A sum of squares for the XY model in a field on an open chain of three sites

Each site has a spin ½ with Pauli matrices X, Y, Z, and a string is a product of these. Enclose the lowest eigenvalue E₀ of
  (a) H = −3X₁X₂ − 4X₂X₃ − 3Y₁Y₂ − Y₂Y₃ − 4Z₁ − 2Z₂ − 2Z₃
  (b) H = X₁X₂ + X₂X₃ + Y₁Y₂ + Y₂Y₃ − Z₁ − Z₂ − Z₃
  (c) H = −2X₁X₂ − 2X₂X₃ − 2Y₁Y₂ − 2Y₂Y₃ − Z₁ − Z₂ − Z₃

Bounds are rounded outwards (lower ones down, upper ones up). Unless stated otherwise, percentages come from the rounded numbers as printed.

(a) Giving each term its own lowest eigenvalue, E₀ ≥ −19. The aim is to write the energy as a constant plus squares A†A, whose means cannot be negative. In A†A, two strings with real coefficients leave a cross term only if they commute, and a relative factor i reverses that. Take
  A₁ = 6 − 3X₁X₂ − 2Y₁Y₂ − 4Z₁ − Z₂
    A₁² = 66 − 36X₁X₂ − 24Y₁Y₂ − 48Z₁ − 12Z₂ − 4Z₁Z₂
  A₂ = 4X₂ − 4X₃ + iY₂ − 2iY₃ − iY₁Z₂
    A₂†A₂ = 38 − 32X₂X₃ − 8Z₂ − 8Y₁Y₂ − 16Z₃ − 4Y₂Y₃ + 4Y₁Z₂Y₃
Let W = 2A₁² + 3A₂†A₂, and compare it with the energy term by term:
operator | coefficient in W | in 24H
X₁X₂ | 2·(−36) = −72 | −72
X₂X₃ | 3·(−32) = −96 | −96
Y₁Y₂ | 2·(−24) + 3·(−8) = −72 | −72
Y₂Y₃ | 3·(−4) = −12 | −24
Z₁ | 2·(−48) = −96 | −96
Z₂ | 2·(−12) + 3·(−8) = −48 | −48
Z₃ | 3·(−16) = −48 | −48
Z₁Z₂ | 2·(−4) = −8 | 0
Y₁Z₂Y₃ | 3·4 = 12 | 0
1 | 2·66 + 3·38 = 246 | 0
So 24H = W − 246 − 12Y₂Y₃ + 8Z₁Z₂ − 12Y₁Z₂Y₃. As ⟨W⟩ ≥ 0 and no string's mean exceeds 1 in size, E₀ ≥ (−246 − 12 − 8 − 12)/24 = −139/12 ≥ −11.5834.

For an upper bound, take the state (unnormalized, with Z = 1 on ↑):
  5|↑↑↓⟩ + 7|↑↓↑⟩ + 4|↓↑↑⟩ + |↓↓↓⟩ on sites 1, 2 and 3, with ⟨Z₁⟩ = 57/91, ⟨Z₂⟩ = −9/91, ⟨Z₃⟩ = 3/7, ⟨X₁X₂⟩ = 66/91, ⟨Y₁Y₂⟩ = 46/91, ⟨X₂X₃⟩ = 6/7, ⟨Y₂Y₃⟩ = 62/91
This gives ⟨H⟩ = −3·(66/91) − 4·(6/7) − 3·(46/91) − 62/91 − 4·(57/91) − 2·(−9/91) − 2·(3/7) = −998/91 ≤ −10.9670.

Hence −11.5834 ≤ E₀ ≤ −10.9670, a gap of 5.6% of the trial energy's depth below the spectrum's mean (at 0). Numerically (uncertified) E₀ ≈ −10.9954, so the lower bound has 95% of the slack. Of the unrounded lower bound's slack in the ground state, in shares rounded to add up, the squares in turn hold 4%, 1%, and the leftover terms 95%.

(b) Term by term, E₀ ≥ −7. H is unchanged by the site permutation (1 3). Average the ground state over the group that this generates, and write ≃ between operators that then have equal means. Then H ≃ 2X₁X₂ + 2Y₁Y₂ − 2Z₁ − Z₂. Take
  A₁ = 6X₁X₂ + 8Z₃ + 5iX₂Y₃
    A₁†A₁ = 125 + 96X₁X₂Z₃ + 80X₂X₃ ≃ 125 + 96Z₁X₂X₃ + 80X₁X₂
  A₂ = 7 + 2X₂X₃ + 8Y₂Y₃ − 6Z₂ − 6iY₂X₃ + 2Z₁Z₂
    A₂†A₂ = 193 + 100X₂X₃ + 112Y₂Y₃ − 60Z₂ + 28Z₁Z₂ − 32Z₂Z₃ − 96Z₃ − 24Z₁ − 24Z₁X₂X₃ ≃ 193 + 100X₁X₂ + 112Y₁Y₂ − 60Z₂ − 4Z₁Z₂ − 120Z₁ − 24Z₁X₂X₃
Let W = A₁†A₁ + 4A₂†A₂:
operator | in W | in 240H
X₁X₂ | 80 + 4·100 = 480 | 480
Y₁Y₂ | 4·112 = 448 | 480
Z₁ | 4·(−120) = −480 | −480
Z₂ | 4·(−60) = −240 | −240
Z₁X₂X₃ | 96 + 4·(−24) = 0 | 0
Z₁Z₂ | 4·(−4) = −16 | 0
1 | 125 + 4·193 = 897 | 0
So 240H ≃ W − 897 + 32Y₁Y₂ + 16Z₁Z₂. Thus E₀ ≥ (−897 − 32 − 16)/240 = −63/16 = −3.9375.

For an upper bound, take the state:
  2|↑↑↓⟩ − 3|↑↓↑⟩ + 2|↓↑↑⟩ on sites 1, 2 and 3, with ⟨Z₁⟩ = ⟨Z₃⟩ = 9/17, ⟨Z₂⟩ = −1/17, ⟨X₁X₂⟩ = ⟨Y₁Y₂⟩ = ⟨X₂X₃⟩ = ⟨Y₂Y₃⟩ = −12/17
This gives ⟨H⟩ = −12/17 − 12/17 − 12/17 − 12/17 − 9/17 + 1/17 − 9/17 = −65/17 ≤ −3.8235.

Hence −3.9375 ≤ E₀ ≤ −3.8235, a gap of 3.0% of the trial energy's depth below the spectrum's mean (at 0). Numerically E₀ ≈ −3.8284, so the lower bound has 96% of the slack. The squares hold 2%, 32%, and the leftover terms 66%.

(c) Term by term, E₀ ≥ −11. Average as before. Then H ≃ −4X₁X₂ − 4Y₁Y₂ − 2Z₁ − Z₂. Take
  A₁ = 8 − 6Y₁Y₂ − 9Z₁ + 6iY₁X₂
    A₁†A₁ = 217 − 96Y₁Y₂ − 144Z₁ − 72Z₂ − 108X₁X₂
  A₂ = 3X₁X₂ + 2Z₁Z₂ − 2X₁X₃
    A₂² = 17 − 12Y₁Y₂ − 12X₂X₃ ≃ 17 − 12Y₁Y₂ − 12X₁X₂
Let W = A₁†A₁ + 15A₂²:
operator | in W | in 72H
X₁X₂ | −108 + 15·(−12) = −288 | −288
Y₁Y₂ | −96 + 15·(−12) = −276 | −288
Z₁ | −144 | −144
Z₂ | −72 | −72
1 | 217 + 15·17 = 472 | 0
So 72H ≃ W − 472 − 12Y₁Y₂. Thus E₀ ≥ (−472 − 12)/72 = −121/18 ≥ −6.7223.

For an upper bound, take the state:
  2|↑↑↓⟩ + 3|↑↓↑⟩ + 2|↓↑↑⟩ on sites 1, 2 and 3, with ⟨Z₁⟩ = ⟨Z₃⟩ = 9/17, ⟨Z₂⟩ = −1/17, ⟨X₁X₂⟩ = ⟨Y₁Y₂⟩ = ⟨X₂X₃⟩ = ⟨Y₂Y₃⟩ = 12/17
This gives ⟨H⟩ = −2·(12/17) − 2·(12/17) − 2·(12/17) − 2·(12/17) − 9/17 + 1/17 − 9/17 = −113/17 ≤ −6.6470.

Hence −6.7223 ≤ E₀ ≤ −6.6470, a gap of 1.1% of the trial energy's depth below the spectrum's mean (at 0). Numerically E₀ ≈ −6.6569, so the lower bound has 87% of the slack. The squares hold 16%, 9%, and the leftover terms 75%.